Slowest relaxation of a stirred mixture of 4 species

N particles react by
2A ⇌ A + B, k = 2 forward, 2 back
A + B ⇌ 2B, k = 1 forward, 1 back
A + B ⇌ B + D, k = 1 forward, 1 back
A + C ⇌ 2D, k = 1 forward, 1 back
A + D ⇌ B + C, k = 1 forward, 1 back
2B ⇌ B + C, k = 1 forward, 1 back
B + D ⇌ C + D, k = 2 forward, 2 back
at rates k·nn′/N, or k·n(n − 1)/N for like reactants. Bound the master equation's least nonzero decay rate Δ, over all compositions, as N → ∞.

All bounds are rounded outwards (lower ones down, upper ones up). The percentage width comes from the printed bounds.

Write dp/dt = −Hp/N. Detailed balance holds at A:B:C:D = 1:1:1:1, so H is similar to a sum of positive terms hᵢⱼ, one for each pair of particles. Two particles: H = [[4,−2,0,0,0,0,0], [−4,4,0,−2,0,−1,0], [0,0,1,0,−1,0,0], [0,−1,0,4,−1,0,0], [0,0,−1,−2,2,0,0], [0,−1,0,0,0,3,−2], [0,0,0,0,0,−2,2]] on AA,AB,AD,BB,BC,BD,CD; H = [[1,−2], [−1,2]] on AC,DD; and H = 0 on any other pair. So a pair term has norm at most 7.346.

Upper bounds. The fractions obey a′ = −2a² − ac − ad + b² + bc + bd + d², b′ = 2a² − ab + ad − 2b² − 2bd + 2cd, c′ = −ac + ad + b² − 2bc + 2bd − 2cd + d², d′ = ab + 2ac − ad + bc − bd − 2d². Near an equilibrium, linear observables are eigenfunctions up to an error of order 1/√N, so each nonzero eigenvalue x of the linearized dynamics is at least Δ. Among the species present, its matrix is minus the Jacobian. For absent species it is instead minus the rate matrix of one such particle in that background, which counts as lost when a reaction leaves two of them. For example, by composition A:B:C:D,
0:0:1:0 has [[1,0,0,0], [0,2,0,0], [0,0,0,0], [0,0,0,2]], x(x − 1)(x − 2)² = 0, so Δ ≤ 1.
1:1:1:1 has [[6,−4,0,−2], [−4,7,−2,−1], [0,−2,5,−3], [−2,−1,−3,6]]/4, x(x − 2)(16x² − 64x + 53) = 0, so Δ ≤ (8 − √11)/4 ≤ 1.171.

Lower bounds. H² sums products of pair terms that coincide (≥ 0), share one particle (T) or are disjoint (R ≥ 0). If T + tR ≥ κH for n particles and some fixed t, averaging over the n-subsets of N particles gives T + tR(n − 3)/(N − 3) ≥ κH(N − 2)/(n − 2). For large N the left side is at most H², so Δ ≥ κ/(n − 2).

Lower bounds on Δ as n grows. Knabe's version uses only the n-particle gap ε and the pair term's norm, and the other columns are κ/(n − 2):
n | largest matrix | gap ε of H ≥ | Knabe (ε − 7.346)/(n − 2) | t = 0 | t = 1 | t = 100 | seconds
3 | 19 | 0.7522 | none | fails (≈ −1.9) | fails (≈ −1.9) | fails (≈ −1.9) | 0.02
4 | 34 | 1.751 | none | fails (≈ −0.80) | fails (≈ −0.51) | 0.443 | 0.03
5 | 55 | 2.851 | none | fails (≈ −0.38) | fails (≈ −0.021) | 0.787 | 0.04
7 | 119 | 5.023 | none | fails (≈ −0.0020) | 0.392 | 0.969 | 0.06
10 | 285 | 8.168 | 0.102 | 0.253 | 0.635 | 0.9936 | 0.3

So 0.9936 ≤ Δ ≤ 1, a width of 0.64% of the upper bound. A worst state (uncertified) at n = 10, t = 100 has mean composition 10:≈0:90:≈0%, against 0:0:100:0% for the best equilibrium above.